Low levels of a Coulomb-plus-two-thirds-power potential for charmonium, bounded by tangent power laws

In the continuum in three dimensions, H = −0.625∇² + V(r), in GeV and GeV⁻¹, for two quarks of mass 1.6, with V(r) = −0.4/r + 0.4r^(2/3). A level (n,ℓ) has n radial nodes and angular momentum ℓ. Bound (0,0), (0,1), (1,0), (0,3), (2,0), (1,2), (2,1), (1,3) and (3,0), with errors relative to each level's kinetic energy.

Bounds are rounded outwards (lower ones down, upper ones up). Errors and gaps come from the printed numbers.

Here V′ = 0.4/r² + 4/(15r^(1/3)) is positive, and V″ = −4(9/r³ + 1/r^(4/3))/45. If V is a convex function of h(r), each tangent c + a h lies below V and bounds every level from below, by min–max. Concavity gives upper bounds. Any contact radius t is valid. The tables round the best t, and give the tangent's a and c, the level in the potential a h, and the bound that results. Errors are measured from the middle of the node count's intervals, in the last table.

For h = −1/r, rV″ + 2V′ = 4/(9r^(1/3)) is positive, so V is convex in h. Then a = 0.4 + 4t^(5/3)/15 and c = 2t^(2/3)/3. The Coulomb levels give E ≥ c − 0.4a²/N², with N = n + ℓ + 1. This is best where t³V′ = 0.4t + 4t^(8/3)/15 equals 1.25N².
level | N | t | a | c | level of a h | lower | error
(0,0) | 1 | 1.42 | 0.8784 | 0.8422 | −0.3086 | 0.533 | 33%
(0,1) | 2 | 2.7 | 1.796 | 1.2927 | −0.3226 | 0.970 | 24%
(1,0) | 2 | 2.7 | 1.796 | 1.2927 | −0.3226 | 0.970 | 60%
(0,3) | 4 | 4.9 | 4.1696 | 1.9233 | −0.4346 | 1.488 | 14%
(2,0) | 3 | 3.9 | 2.97677 | 1.65178 | −0.39383 | 1.257 | 72%
(1,2) | 4 | 4.9 | 4.1696 | 1.9233 | −0.4346 | 1.488 | 39%
(2,1) | 4 | 4.9 | 4.1696 | 1.9233 | −0.4346 | 1.488 | 60%
(1,3) | 5 | 5.8 | 5.3929 | 2.1521 | −0.4653 | 1.686 | 33%
(3,0) | 4 | 4.9 | 4.1696 | 1.9233 | −0.4346 | 1.488 | 77%

For h = r², rV″ − V′ = −1.2/r² − 16/(45r^(1/3)) is negative, so V is concave in h. Then a = (3/t³ + 2/t^(4/3))/15 and c = 4t^(2/3)/15 − 0.6/t. The oscillator gives E ≤ c + M√(0.625a), with M = 4n + 2ℓ + 3. This is best where t³V′ = 0.4t + 4t^(8/3)/15 equals 0.3125M².
level | M | t | a | c | level of a h | upper | error
(0,0) | 3 | 2.1 | 0.071177 | 0.1516 | 0.6327 | 0.785 | 41%
(0,1) | 5 | 3.3 | 0.03270 | 0.4093 | 0.7148 | 1.125 | 20%
(1,0) | 7 | 4.4 | 0.02084 | 0.5797 | 0.7989 | 1.379 | 41%
(0,3) | 9 | 5.3 | 0.015772 | 0.6974 | 0.8936 | 1.591 | 9.4%
(2,0) | 11 | 6.2 | 0.012545 | 0.8032 | 0.9740 | 1.778 | 38%
(1,2) | 11 | 6.2 | 0.012545 | 0.8032 | 0.9740 | 1.778 | 23%
(2,1) | 13 | 7.1 | 0.0103295 | 0.9006 | 1.0445 | 1.946 | 31%
(1,3) | 13 | 7.1 | 0.0103295 | 0.9006 | 1.0445 | 1.946 | 19%
(3,0) | 15 | 7.9 | 0.0088799 | 0.9818 | 1.1175 | 2.100 | 37%

For h = r, V″ = −4(9/r³ + 1/r^(4/3))/45 is negative, so V is concave in h. Then a = 0.4/t² + 4/(15t^(1/3)) and c = 2t^(2/3)/15 − 0.8/t. By scaling, E ≤ c + 0.625ε(1.6a)^(2/3), where ε is a node-count bound for −∇² + r.
level | ε | t | a | c | level of a h | upper | error
(0,0) | 2.3382 | 1.95 | 0.3186 | −0.2021 | 0.9326 | 0.731 | 25%
(0,1) | 3.3613 | 3.2 | 0.22002 | 0.0395 | 1.0474 | 1.087 | 9.0%
(1,0) | 4.088 | 4 | 0.19299 | 0.1360 | 1.1672 | 1.304 | 22%
(0,3) | 5.051 | 5.2 | 0.16871 | 0.2464 | 1.3186 | 1.565 | 3.4%
(2,0) | 5.5206 | 5.8 | 0.16031 | 0.2925 | 1.3929 | 1.686 | 19%
(1,2) | 5.6298 | 5.9 | 0.15907 | 0.2998 | 1.4131 | 1.713 | 8.8%
(2,1) | 6.2077 | 6.6 | 0.15135 | 0.3479 | 1.5073 | 1.856 | 13%
(1,3) | 6.3322 | 6.8 | 0.14941 | 0.3609 | 1.5244 | 1.886 | 6.9%
(3,0) | 6.7868 | 7.4 | 0.14415 | 0.3982 | 1.5953 | 1.994 | 17%

A validated node count gives the true levels. They are shown with the gap between the best bounds above, the uncertified kinetic energy and mean radius, and the local power 1 + rV″/V′ there:
level | E between | envelope gap | ⟨T⟩ | ⟨r⟩ | power
(0,0) | 0.6456 and 0.6457 | 58% | 0.343 | 1.88 | 0.09
(0,1) | 1.0548 and 1.0549 | 33% | 0.356 | 3.15 | 0.36
(1,0) | 1.2144 and 1.2145 | 82% | 0.406 | 3.95 | 0.45
(0,3) | 1.5499 and 1.5500 | 18% | 0.439 | 5.22 | 0.52
(2,0) | 1.5966 and 1.5967 | 90% | 0.475 | 5.71 | 0.54
(1,2) | 1.6715 and 1.6716 | 48% | 0.471 | 5.93 | 0.55
(2,1) | 1.7907 and 1.7908 | 73% | 0.503 | 6.63 | 0.57
(1,3) | 1.8512 and 1.8513 | 39% | 0.507 | 6.82 | 0.57
(3,0) | 1.9035 and 1.9036 | 94% | 0.538 | 7.31 | 0.58

Of the eight steps between these levels in order of energy, the envelopes prove (0,0) < (0,1) and (1,0) < (0,3). Convexity in −1/r itself (Baumgartner–Grosse–Martin) puts (1,0) above (0,1), (1,2) above (0,3), (2,1) above (1,2) and (3,0) above (2,1), in fact by 0.16, 0.12, 0.12 and 0.11. Concavity in r² puts (2,0) below (1,2) and (2,1) below (1,3), in fact by 0.075 and 0.061.